First hole band in a continuum model of twisted bilayer WSe₂ at 2.5°, with a 10 meV bias

Take a moiré period of 7.6 nm and a mass of 0.43 mₑ, rounded so that a wave p = (h, j), in reciprocal vectors 60° apart, costs 81|p|² = 81(h² + hj + j²) meV. Summing over g = (1, 0), (−1, 1), (0, −1), and with illustrative couplings, one valley's holes see −10 Σ cos(g·r + 75°) + 5 in layer 1 and −10 Σ cos(g·r − 75°) − 5 in layer 2. Tunnelling out of layer 2 multiplies by −6 Σ exp(iq·r), over q = (−1/3, −1/3), (2/3, −1/3), (−1/3, 2/3). Bloch vector k has p = k + G + K in layer 1 and k + G − K in layer 2, with K = (1/3, 1/3). G is any reciprocal vector. With bands E₁(k) ≤ E₂(k) ≤ …, bound the first one's width W and the gap Δ = min E₂ − max E₁, and test whether the band is topological.

Bounds not marked as approximate are rounded outwards (lower ones down, upper ones up), scaled squared distances up and margins down. Percentages and bounds on W and Δ come from the printed numbers.

The potential is at least −26.3 and the tunnelling at most 18 in norm, so H ≥ 81|p|² − 44.3. Using that on the waves beyond a cutoff, in the Schur complement, gives a lower matrix to set against Ritz's. At Γ and ±K, combine each wave with its turns by 120°, which takes (1, 0) to (−1, 1), and by 240°, weighted by 1, ωᵐ and ω²ᵐ, with ω = exp(2πi/3). H conserves this rotation index m, and the waves with |p|² ≤ 1/3 give these small matrices:

k | m | layer: diagonal entry | size of coupling | lowest level ≤ | with more waves
Γ | 0 | 1: 27 + 5 − 10 cos 75° ≈ 29.41; 2: 27 − 5 − 10 cos 75° ≈ 19.41 | 12 | 11.5 | [10.4, 10.5]
Γ | 1 | 1: 27 + 5 − 10 cos 195° ≈ 41.66; 2: 27 − 5 − 10 cos 195° ≈ 31.66 | 6 | 28.9 | [25.8, 25.9]
Γ | 2 | 1: 27 + 5 − 10 cos 315° ≈ 24.93; 2: 27 − 5 − 10 cos 315° ≈ 14.93 | 6 | 12.2 | [11.5, 11.6]
K | 0 | 1: 27 + 5 − 10 cos 75° ≈ 29.41; 2: −5 | 6√3 | −7.8 | [−9.6, −9.5]
K | 1 | 1: 27 + 5 − 10 cos 315° ≈ 24.93 | – | 25.0 | [22.8, 22.9]
K | 2 | 1: 27 + 5 − 10 cos 195° ≈ 41.66 | – | 41.7 | [37.6, 37.7]
−K | 0 | 1: 5; 2: 27 − 5 − 10 cos 75° ≈ 19.41 | 6√3 | −0.4 | [−2.2, −2.1]
−K | 1 | 2: 27 − 5 − 10 cos 315° ≈ 14.93 | – | 15.0 | [13.1, 13.2]
−K | 2 | 2: 27 − 5 − 10 cos 195° ≈ 31.66 | – | 31.7 | [28.5, 28.6]

In the whole zone |k| ≤ 1/√3, and one lower matrix serves for all levels below 24 if the omitted waves lie higher:

waves | omitted waves at least | upper − lower for E₁ and E₂ at the corners
24 | 81(√(13/3) − 1/√3)² − 44.3 ≈ 139 | up to about 0.16
42 | 81(√(19/3) − 1/√3)² − 44.3 ≈ 260 | up to about 0.0011

The rotations and a mirror with complex conjugation leave 1/6 of the zone, a triangle with corners Γ = (0, 0), K′ = (2/3, −1/3) and K = (1/3, 1/3) (K′ is equivalent to −K). Cut it into cells, and let μ ≤ E₁ be the lower matrix's least eigenvalue. For any point c, μ − 81|k − c|² is concave in k, so its least value at the corners bounds the whole cell. With rounded entries, four triangles give E₁ ≥ −10.9:

corners | μ there | c | 81 × squared distance to c | least difference
Γ, (1/3, −1/6), (1/6, 1/6) | 10.4, 1.2, −3.8 | (0.19, 0.12) | 6.0, 5.0, 0.2 | −4.0
(1/6, 1/6), (1/3, −1/6), K | −3.8, 1.2, −9.6 | (0.33, 0.22) | 3.1, 12.1, 1.1 | −10.9
(1/3, −1/6), (1/2, 0), K | 1.2, −4.6, −9.6 | (0.33, 0.22) | 12.1, 3.3, 1.1 | −10.9
(1/3, −1/6), K′, (1/2, 0) | 1.2, −2.2, −4.6 | (0.55, −0.11) | 5.1, 3.1, 0.8 | −5.4

From above, freeze each cell's lowest state at its centre. Its energy is convex in k, so the corners prove E₁ ≤ 12.4:

corners | frozen state's energy there
Γ, (1/6, −1/12), (1/6, 1/6) | 12.4, 7.6, −2.0
(1/6, −1/12), (1/3, −1/6), (1/6, 1/6) | 6.9, 4.2, −0.6
(1/6, 1/6), (1/3, −1/6), K | −3.5, 7.9, −8.5
(1/3, −1/6), K′, K | 4.4, 7.1, −1.8

E₂ is bounded from below like E₁, after adding to the lower matrix a large multiple of the projector on the centre's lowest state, which has rank one. Conversely, E₁ ≤ −9.5984 at K, E₁ ≥ 10.4303 at Γ and E₂ ≤ 8.9597 at (35/64, −3/32), found by the bisection below, so Δ ≤ −1.4706 and W ≥ 20.0287. The slack is the distance to that, as a share of it. Now bisect the worst cell repeatedly, each half keeping its parent's bound if that is better. Here the corner values and distances aren't rounded.

triangles, at most | min E₁ ≥ | max E₁ ≤ | min E₂ ≥ | W ≤ | slack | time
4 | −10.7 | 12.4 | 6.4 | 23.1 | 15% | 0.1 s
16 | −9.6002 | 10.4381 | 8.7667 | 20.0383 | 0.048% | 0.4 s
64 | −9.6002 | 10.4381 | 8.9589 | 20.0383 | 0.048% | 0.98 s

So 20.0287 ≤ W ≤ 20.0383 and −1.4792 ≤ Δ ≤ −1.4706 meV. The bands overlap in energy, so these bounds don't show that band 1 is separate, or decide its Chern number.

As the bias (half of which is added to layer 1, and half taken from the last layer) varies from its 10 meV, these are the lowest state's m and the least margin by which it lies below the next:

bias | Γ | K | −K
0 | 0, by 2.2 | 0, by 23 | 0, by 23
5 | 0, by 1.9 | 0, by 27 | 0, by 19
15 | 0, by 0.35 | 0, by 37 | 0, by 11
40 | 2, by 2.1 | 0, by 59 | 0, by 0.54
80 | 2, by 3.4 | 0, by 71 | 1, by 2.9

So bands 1 and 2 touch at Γ between 15 and 40, and at −K between 40 and 80.